Bounds from concavity in the attractive Hubbard model on the sawtooth chain at n = 1

Spin-½ electrons move on an infinite one-dimensional lattice with sites A and B in each cell. Each cell's bonds, with the far end's cell offset in brackets, are of two types:
  α (base): A–A(1), with t = 1
  β (teeth): A–B, B–A(1), with t = 1.5
Coordination numbers are 4 for A, and 2 for B.

  H = −Σ_bonds t T_ij + Σ_sites U d_i,

with T_ij = Σ_σ (c†_iσ c_jσ + h.c.), n_i = n_i↑ + n_i↓ and d_i = n_i↑ n_i↓. Here U = −8. There is n = 1 electron per site, and e is the ground-state energy per site. What do energy bounds at other values of U prove about w = ⟨∂H/∂U⟩ per site, in any ground state at U = −8?

Bounds on e and w are rounded outwards (lower ones down, upper ones up). Gaps come from the printed numbers.

Here w = 0.5⟨d_i on A⟩ + 0.5⟨d_i on B⟩, averaged over equivalent terms. The ground state at U = −8 is a trial state at any other U, so e(U) ≤ e(−8) + (U + 8)w. A lower bound at a larger U therefore limits w from below, and one at a smaller U from above.

Lower bounds come from Anderson's argument. In a symmetry-averaged state equivalent terms have equal means, so one cell of H − μ Σ n_i has the same mean as any cluster operator h with the same total coefficient for each type of term. That mean is at least the lowest level of h over all particle numbers. The coefficients are optimized on the sites A0 B0 A1 B1, and then on A0 B0 A1 B1 A2 B2 A3, there with T_ij and S_i·S_j allowed on further pairs (S_i the spin at i), in 1 s a point. Sites are named by position, so B1 is site B of cell 1. Upper bounds are from matrix-product states of bond dimension up to 56. The gap between the two is given relative to the energy that the upper bound gains over uncorrelated sites, filled at random so as to minimize just the on-site terms.

At U = −8, with sites numbered from 1 as listed, the coefficients on four sites, at μ = −3.44, round to
  h = −T_13 − 0.92 T_12 − 1.53 T_23 − 0.55 T_34 − 0.49 d_1 − 7.51 d_3 − 8.19 d_2 + 0.19 d_4 − 0.06 n_1 + 3.5 n_3 + 3.5 n_2 − 0.06 n_4.
With 0, 1, 2, … electrons the lowest levels are about 0.00, −0.79, −2.96, −3.072, −3.075, −3.071, −3.042, −2.47, −2.24. The proved minimum gives e ≥ [−3.0753 − 3.44 × 2]/2 ≥ −4.9777. A separate certificate, not shown, has less rounded coefficients, and its own minimum over all particle numbers gives −4.9775.

At U = −16, the coefficients on four sites, at μ = −7.77, round to
  h = −T_13 − 0.9 T_12 − 1.51 T_23 − 0.59 T_34 − 1.9 d_1 − 14.1 d_3 − 16.15 d_2 + 0.15 d_4 + 0.82 n_1 + 6.95 n_3 + 7.84 n_2 − 0.07 n_4.
The levels are about 0.00, −0.14, −1.48, −1.565, −1.565, −1.565, −1.524, −1.05, −0.92. The proved minimum gives e ≥ [−1.5651 − 7.77 × 2]/2 ≥ −8.5526. A separate certificate with less rounded coefficients gives −8.5525.

The table's other lower bounds, including all those on 7 sites, come from separate certificates that are not shown. Unless stated otherwise, what follows uses the better lower bound in each row.
U | lower bound, 4 sites | lower bound, 7 sites | upper bound | uncorrelated sites | gap
−32 | −16.2790 | −16.2230 | – | – | –
−24 | −12.3725 | −12.2974 | – | – | –
−16 | −8.5525 | −8.4448 | −8.4410 | −8.0000 | 0.86%
−12 | −6.7156 | −6.5865 | – | – | –
−8 | −4.9775 | −4.8375 | −4.8314 | −4.0000 | 0.73%
−6 | −4.1655 | −4.0361 | – | – | –
−4 | −3.4062 | −3.3058 | −3.3009 | −2.0000 | 0.38%
−2 | −2.7128 | −2.6598 | – | – | –
0 | −2.1214 | −2.1044 | – | – | –

The chords from U = −8 are:
  to −32: w ≤ (−4.8314 + 16.2230)/24 ≤ 0.475
  to −24: w ≤ (−4.8314 + 12.2974)/16 ≤ 0.467
  to −16: w ≤ (−4.8314 + 8.4448)/8 ≤ 0.452
  to −12: w ≤ (−4.8314 + 6.5865)/4 ≤ 0.439
  to −6: w ≥ (−4.0361 + 4.8314)/2 ≥ 0.397
  to −4: w ≥ (−3.3058 + 4.8314)/4 ≥ 0.381
  to −2: w ≥ (−2.6598 + 4.8314)/6 ≥ 0.361
  to 0: w ≥ (−2.1044 + 4.8314)/8 ≥ 0.340
So 0.397 ≤ w ≤ 0.439, from U = −6 and −12. The trial state has 0.416 (uncertified). With four sites the range is 0.356 to 0.466.

At U = −16 the best chords go to −12 and −24: w ≥ (−6.5865 + 8.4410)/4 ≥ 0.463 and w ≤ (−8.4410 + 12.2974)/8 ≤ 0.483, against 0.473 in the trial state.
At U = −4 the best chords go to −2 and −6: w ≥ (−2.6598 + 3.3009)/2 ≥ 0.320 and w ≤ (−3.3009 + 4.0361)/2 ≤ 0.368, against 0.344 in the trial state.
Thus w falls by at least 0.095 from U = −16 to −4. Concavity also fills in the table: e(−7) is at least the average of −4.8375 and −4.0361, so at least −4.4368, and at most −4.8314 + 1 × (0.439) ≤ −4.3924.